The low levels of Li₂HeH₂⁹⁺ as an uneven chain

Nuclei 1–5, of charges 3, 1, 1, 3, 2, are fixed on the z axis at 0, 0.75, 1.25, 2.25 and 3.25. An electron in ℝ³, at distances r₁, …, r₅ from them, has H = −½Δ − 3/r₁ − 1/r₂ − 1/r₃ − 3/r₄ − 2/r₅ in atomic units. Which levels lie below −4.805, and in what order?

Bounds are rounded outwards (lower ones down, upper ones up). Gaps come from the printed bounds.

The point group is C∞v, and no two sites are equivalent. Sectors with axial angular momentum 0, 1, 2 are σ, π, δ; π is 2-fold. The second level of σ is called 2σ. One s orbital on each of the 5 sites spans 5×σ, and the 15 p orbitals span 5×σ and 5×π.

The table gives the distances Rᵢⱼ and, from their unrounded values, the potential of the other charges Zⱼ and ⟨H⟩ (rounded up) in each nucleus's own 1s orbital.
site | to 1 | to 2 | to 3 | to 4 | to 5 | Σ Zⱼ/Rᵢⱼ | 1s energy
1 | 0 | 0.75 | 1.25 | 2.25 | 3.25 | 4.08 | −8.53
2 | 0.75 | 0 | 0.5 | 1.5 | 2.5 | 8.80 | −6.36
3 | 1.25 | 0.5 | 0 | 1 | 2 | 8.40 | −6.48
4 | 2.25 | 1.5 | 1 | 0 | 1 | 5.00 | −9.46
5 | 3.25 | 2.5 | 2 | 1 | 0 | 4.82 | −6.65

By Birman–Schwinger, the levels below −(3.1)²/2 are as many as the eigenvalues above 3.1 of Σ ZᵢPᵢₙ/n, where Zᵢ is site i's charge and Pᵢₙ projects on its shell n of Sturmians (hydrogen orbitals with exponent 3.1) in the inner product of −½Δ + 4.805. Past shell N, replacing 1/n by 0 can only lower that count, and by 1/(N+1) only raise it. The larger count is finite once 10/(N+1) < 3.1, from N = 3 on. Interval arithmetic gives these numbers of levels in each sector, and of states in all:
N | σ | π | others | states | time
2 | ≥2 | ≥0 | ≥0 | ≥2 | 10 ms
3 | 2–8 | 0–2 | 0 | 2–12 | 40 ms
4 | 3–5 | 0–2 | 0 | 3–9 | 30 ms
6 | 4 | 1 | 0 | 6 | 40 ms
Once angular momentum 3 has no level, the centrifugal term empties all higher ones. So exactly 6 states, not counting spin, lie below −4.805.

Moving the exponent from 3.1 until a count changes encloses each level E.
level | N=4 (0.1 s) | N=8 (0.2 s) | N=20 (5.0 s) | functions | last gap/(−E)
1σ | [−10.7, −8.0] | [−9.72, −9.31] | [−9.582, −9.548] | 1050 | 0.4%
2σ | [−10.5, −7.0] | [−9.09, −8.43] | [−8.852, −8.798] | 1050 | 0.6%
3σ | [−7.67, −5.26] | [−6.96, −6.57] | [−6.839, −6.812] | 1050 | 0.4%
4σ | [−7.28, −3.92] | [−6.11, −5.44] | [−5.900, −5.858] | 1050 | 0.7%
1π | [−5.48, −4.42] | [−5.211, −5.156] | [−5.1997, −5.1985] | 950 | 0.02%
Of 4 pairs of levels in different sectors, these columns order 2, 4 and 4. N = 20 proves 1σ < 2σ < 3σ < 4σ < 1π.

The first excitation, to 2σ, costs between 0.696 and 0.784.

With all lengths times 0.5, N = 20 gives 1σ in [−14.5424, −14.5332], 2σ in [−12.278, −12.260], 3σ in [−8.141, −8.125], 4σ in [−5.945, −5.931] and 1π in [−7.43506, −7.43461]. So on the way 4σ crosses 1π.